Frustrating spins 1/2 on a triangular prism with all its sides capped

All 9 sites have spin s = 1/2. H = Σ J Sᵢ·Sⱼ over 21 bonds:
J = 1 on 1–7, 1–9, 2–7, 2–8, 3–8, 3–9, 4–7, 4–9, 5–7, 5–8, 6–8, 6–9
J = x on 1–2, 1–3, 1–4, 2–3, 2–5, 3–6, 4–5, 4–6, 5–6
As x rises from 0, bound the first point x* at which the ground state's total spin changes.

Bounds are rounded outwards (lower ones down, upper ones up), and the intercepts and slopes of the states' lines are rounded up. Percentages come from the printed bounds.

Write H = A + xB. For x ≤ 0, Lieb–Mattis applies to the sublattices {1…6} and {7,8,9}, of spins 6×1/2 = 3 and 3×1/2 = 3/2, so S = 3/2. Let E be the lowest energy with S = 3/2, and F that of the other 4 sectors. Certified diagonalization (<0.1 s) gives, at x = 0:
S | multiplets | energy ≥ | slope ⟨B⟩ ≤
1/2 | 42 | −3.514 | 0.594
3/2 | 48 | −4.388 | 2.092
5/2 | 27 | −2.562 | 2.126
7/2 | 8 | −0.001 | 2.251
9/2 | 1 | 2.999 | 2.251

Split B into solvable pieces, with S(…) summing spins:
  0.5 S₁·S(2,3,4) ≥ −0.5×(1/2)×(3/2 + 1) = −0.625; likewise S₂·S(1,3,5), S₃·S(1,2,6), S₄·S(1,5,6), S₅·S(2,4,6) and S₆·S(3,4,5)
Pairs in several pieces get their full J: 2×0.5 = 1 on 1–2, 1–4 (and pairs equivalent by symmetry). So B ≥ −6×0.625 = −3.75. By Weyl, F ≥ −3.514 − 3.75x while E's state at x = 0 gives E ≤ −4.387 + 2.092x, so x* ≥ 0.873/5.842 ≥ 0.149.

E and F are concave, so they lie above their chords and below their states' lines ⟨A⟩ + x⟨B⟩. The spin holds while one of E's lines is under F's chords, and has changed once one of F's lines is under E's chords. A coarse scan first finds the spin changed at x = 0.5, so start there.
x = 0.5: E ≥ −3.364 with line −4.357 + 1.987x, and F ≥ −3.589 (S = 1/2) with line −3.35 − 0.474x.
  −4.357 + 1.987x minus F's chord is −0.843 at 0 and 0.2255 at 0.5, so x* ≥ 0.5×0.843/1.0685 ≥ 0.394.
  −3.35 − 0.474x minus E's chord is 1.038 at 0 and −0.223 at 0.5, so x* ≤ 0.5×1.038/1.261 ≤ 0.412.
x = 0.4: E ≥ −3.5642 with line −4.371 + 2.0173x, and F ≥ −3.5422 (S = 1/2) with line −3.364 − 0.4451x.
  [0, 0.4] is safe: at worst, at 0.4, −3.564 < −3.543.
  −4.371 + 2.0173x minus F's chord is −0.02188 at 0.4 and 0.22665 at 0.5, so x* ≥ 0.4 + 0.1×0.02188/0.24853 ≥ 0.4088.
  −3.364 − 0.4451x minus E's chord is 0.02216 at 0.4 and −0.22255 at 0.5, so x* ≤ 0.4 + 0.1×0.02216/0.24471 ≤ 0.4091.

So 0.4088 ≤ x* ≤ 0.4091. The width is 0.073% of the lower end, and Weyl's bound reached 36% of that end. To first order in x, S = 1/2 would cross at (−3.514 + 4.388)/(2.092 − 0.594) ≈ 0.583. Classical spins start to cant near 0.400. Further diagonalization finds a ground state with S = 1/2 at x = 0.41, 0.5, 1, 1.5, 2, 3, 5 and 10.